Six spin-polarized electrons on Haldane's sphere at 2l = 13 with gate-screened repulsion

N = 6 spin-polarized electrons share the 14 orbitals of one Landau level on a sphere, a finite shell with l = 13/2. That is the value 2l = 2 N + 1 of the anti-Pfaffian ν = 1/2 state. With n_m the number of pairs of angular momentum 2l − m (m odd), and Haldane's pseudopotentials V_m as coefficients,
H = 0.2693 n₁ + 0.1221 n₃ + 0.0803 n₅ + 0.0618 n₇ + 0.0524 n₉ + 0.0475 n₁₁ + 0.0457 n₁₃.
These are the rounded values for 1/r − 1/√(r² + 16) (in units of e²/εℓ) in the n = 0 Landau level, with r the chord in magnetic lengths ℓ and radius √(13/2). There is no neutralizing background. Bound the ground-state energy E.

Bounds are rounded outwards (lower ones down, upper ones up), and the certificate's constant down. Gaps come from the printed numbers.

The 7 numbers n_m ≥ 0 sum to 15. Spread evenly over the pair states they give 2.014, the mean energy of all 3,003 states. The occupations 10000111100001 of the L_z orbitals give E ≤ 1.689. An unrestricted determinant (60 ms) gives E ≤ 1.642. The best vector in 151 occupation states (20 ms) gives E ≤ 1.546. Gaps to the best upper bound are given as shares of the 0.468 gained below that mean.

Minimizing ⟨H⟩ over mean n_m, under conditions that every state obeys, bounds E from below. The rank-k density multipole has the square G_k = 6 + 2 Σ R_k(m) n_m ≥ 0, where the 6j symbol in R_k(m) = 14(−1)^m{13/2 13/2 13−m; 13/2 13/2 k} makes it a polynomial in x = (13 − m)(14 − m)/97.5 − 1: R₁ = x, R₂ = (195 x² + 2 x − 65)/128.
With G₁ alone, the minimum 1.303 has n₃ = 45/19 and n₅ = 240/19, where R₁ ≈ 0.128, −0.262 and G₁ = 0. Dually, with rounded multipliers, every V_m ≥ 0.1083 + 0.1072 R₁, and Σ R_k n_m ≥ −3, so E ≥ 15·0.1083 − 3·0.1072 ≥ 1.302.
With G₁ and G₂ alone, the minimum 1.419 has n₃ ≈ 7.28, n₅ = 195/38 and n₁₃ = 57/22, where R₂ ≈ −0.481, −0.408, 1.000 and G₁ = G₂ = 0. Dually, again with rounded multipliers, every V_m ≥ 0.1243 + 0.1138 R₁ + 0.0351 R₂, so E ≥ 15·0.1243 − 3·0.1489 ≥ 1.417.
With G₁, …, G₁₀ alone, the minimum 1.421 has n₃ ≈ 7.45, n₅ ≈ 4.71, n₁₁ ≈ 1.83 and n₁₃ ≈ 1.00, where R₉ ≈ −0.197, −0.306, 0.500, −1.000 and G₁ = G₂ = G₉ = 0.
Each row gives the bound, and the multipole that its minimum violates most, both from unrounded n_m.
conditions | E ≥ | gap | worst multipole | time
G_k, k ≤ 1 | 1.303 | 52% | G₂ = −6.6 | <1 ms
G_k, k ≤ 2 | 1.419 | 27% | G₉ = −5.2 | <1 ms
G_k, k ≤ 3 | 1.419 | 27% | G₉ = −5.2 | <1 ms
G_k, k ≤ 4 | 1.419 | 27% | G₉ = −5.2 | <1 ms
G_k, k ≤ 5 | 1.419 | 27% | G₉ = −5.2 | <1 ms
G_k, k ≤ 6 | 1.419 | 27% | G₉ = −5.2 | <1 ms
G_k, k ≤ 8 | 1.419 | 27% | G₉ = −4.0 | <1 ms
G_k, k ≤ 10 | 1.421 | 27% | all ≥ 0 | 1 ms
Onsager's choice, subtracting the potential's own multipole expansion, gives 0.402 (gap 244%).

A rounded certificate for the full linear program subtracts
0.0568 G₁ + 0.0177 G₂ + 0.0004 G₉
from H, leaving the constant −0.44940 and pair energies ≥ 0.12468. So E ≥ 15·0.12468 − 0.44940 ≥ 1.420. The best trial state's excess of 0.126 over that sits, by unrounded values, in n₁ (72%) and G₂ (24%), with the other 4% in smaller terms. The unrounded certificate, which isn't printed, proves the stronger 1.421.

For cubic O, O†O + OO† has no three-body part, so it constrains the n_m too. Its positivity for O = a†a†a† (T1: 15 blocks up to 2×2, 30 ms) gives 1.431 (gap 25%). Adding O = a†a†a (T2: 19 blocks up to 7×7, 60 ms) gives 1.484 (gap 13%). In all, 1.484 ≤ E ≤ 1.546, with the lower bound from the run with T2, whose own certificate isn't printed.

The mean n_m at each optimum, and the structure factor from all the unrounded n_m (uncertified):
m | x | spread evenly | linear program | + T1, T2 | best trial
1 | 0.60 | 4.12 | 0 | 0.56 | 1.20
3 | 0.13 | 3.46 | 7.45 | 7.01 | 5.40
5 | −0.26 | 2.80 | 4.71 | 3.14 | 4.49
7 | −0.57 | 2.14 | 0 | 1.16 | 1.01
9 | −0.79 | 1.48 | 0 | 1.47 | 0.67
11 | −0.94 | 0.82 | 1.83 | 1.37 | 1.63
13 | −1.00 | 0.16 | 1.00 | 0.30 | 0.61
G_k/6 for k = 1, …, 12, linear program: 0, 0, 0.26, 2.63, 0.80, 1.05, 0.46, 0.38, 0, 0.31, 0.55, 1.30.
+ T1, T2: 0.00, 0.14, 0.52, 1.81, 1.35, 0.76, 0.47, 0.26, 0.29, 0.47, 0.72, 0.74.
Best trial: 0.00, 0.28, 0.55, 1.87, 0.69, 0.89, 0.68, 0.51, 0.28, 0.33, 0.57, 0.97.

Adding ⟨H⟩ ≤ 1.546 and extremizing each quantity proves that every ground state has 0.53 ≤ ⟨n₁⟩ ≤ 1.38, 4.70 ≤ ⟨n₃⟩ ≤ 7.36, 5.59 ≤ ⟨G₄⟩ ≤ 12.71 and G₁ ≤ 0.705. As L(L + 1) = 48.75 G₁, its angular momentum is L ≤ 5, out of a possible 24.